Casimir inequalities for the spin-½ Heisenberg period-three chain

Each cell n ∈ ℤ has spins aₙ, bₙ and cₙ of length ½ (ħ = 1), and

H = Σₙ [2 aₙ·bₙ + 3 bₙ·cₙ + cₙ·aₙ₊₁].

Bound the ground-state energy per cell, e, in exact rationals by adding angular momenta.

Bounds and percentage ranges are rounded outwards (lower ends down, upper ends up). The gap and percentages come from the printed bounds.

Averaged over n, let x = ⟨aₙ·bₙ⟩, y = ⟨bₙ·cₙ⟩ and z = ⟨cₙ·aₙ₊₁⟩, so that e = 2x + 3y + z. A block here is two groups of spins, with one coupling inside each and one between them. The pairs in a group of total length A add up to [A(A + 1) − Σs(s + 1)]/2, and groups of lengths A ≥ B have a scalar product in [−B(A + 1), AB]. A block's lowest level is a linear inequality on the means, and a linear program combines these.

Single bonds give x ≥ −3/4, y ≥ −3/4 and z ≥ −3/4, so e ≥ −3/2 − 9/4 − 3/4 = −9/2 = −4.5.

Blocks of three spins:
- b₁·(a₁ + c₁) ≥ −½×(1 + 1), so x + y ≥ −1 (the last optimum had −3/2).
- c₁·(b₁ + a₂) ≥ −½×(1 + 1), so y + z ≥ −1 (was −3/2).
Then e = 2(x + y) + (y + z) ≥ −2 − 1 = −3. An optimal point is x = −1/4, y = −3/4, z = −1/4. Such blocks of four, five or six gain nothing in x, y and z alone.

All two-group blocks of up to six among seven consecutive spins (ordered a₁, b₁, c₁, a₂, …), with 18 unknowns, stay at −3.

From above, take products of blocks in which two groups at full length are coupled to their least total spin. The projection theorem gives the moments, and a bond between blocks has their product. Periods of 1, 2 and 3 cells were searched.
- Single spins, repeated every two cells: point a₁, c₁, b₂ up and b₁, a₂, c₂ down. Then x = −1/4, y = −1/4 and z = −1/4, so e ≤ −3/2 = −1.5.
- Pairs, repeated every cell: couple b₁ with c₁ to a singlet, so that ⟨b₁·c₁⟩ = −3/4; point a₁ up. Then x = 0, y = −3/4 and z = 0, so e ≤ −9/4 = −2.25.
- Up to five spins, repeated every two cells: couple a₁ + c₁ (spin 1) with b₁ + a₂ (spin 1) to a singlet, so that, for example, ⟨a₁·b₁⟩ = −1/2; couple b₂ with c₂ to a singlet, so that ⟨b₂·c₂⟩ = −3/4. Then x = (−1/2 + 0)/2 = −1/4, y = (−1/2 − 3/4)/2 = −5/8 and z = (−1/2 + 0)/2 = −1/4, so e ≤ −21/8 = −2.625.

Numerically, weighted clusters of 13 spins certify e ≥ −2.823 (0.4 s for the best cluster tried), and a matrix-product state of bond dimension 32 certifies e ≤ −2.804 (1 s). The gap between the rational bounds −3 and −21/8 is 0.375, about 13% of |e| ≈ 2.804. By the numerical bounds, the rational lower bound's own error is 47 to 53% of that gap.

The matrix-product state has x = −0.384, y = −0.582 and z = −0.290 (uncertified). Its excess over −3 is the sum of each inequality's slack times its multiplier:

inequality | slack | multiplier | product
x + y ≥ −1 | 0.034 | 2 | 0.068
y + z ≥ −1 | 0.128 | 1 | 0.128

These products, from the rounded means, add up to 0.196.

With coupling J on the z bonds, e = 2x + 3y + Jz. Other blocks then matter too:
- a₂·(c₁ + b₂) ≥ −½×(1 + 1), so x + z ≥ −1.

J | optimal x, y, z | e ≥
0 to 1 | −1/4, −3/4, −1/4 | −11/4 − (1/4)J
1 to 5 | −1/2, −1/2, −1/2 | −5/2 − (1/2)J
5 to 12 | −1/4, −1/4, −3/4 | −5/4 − (3/4)J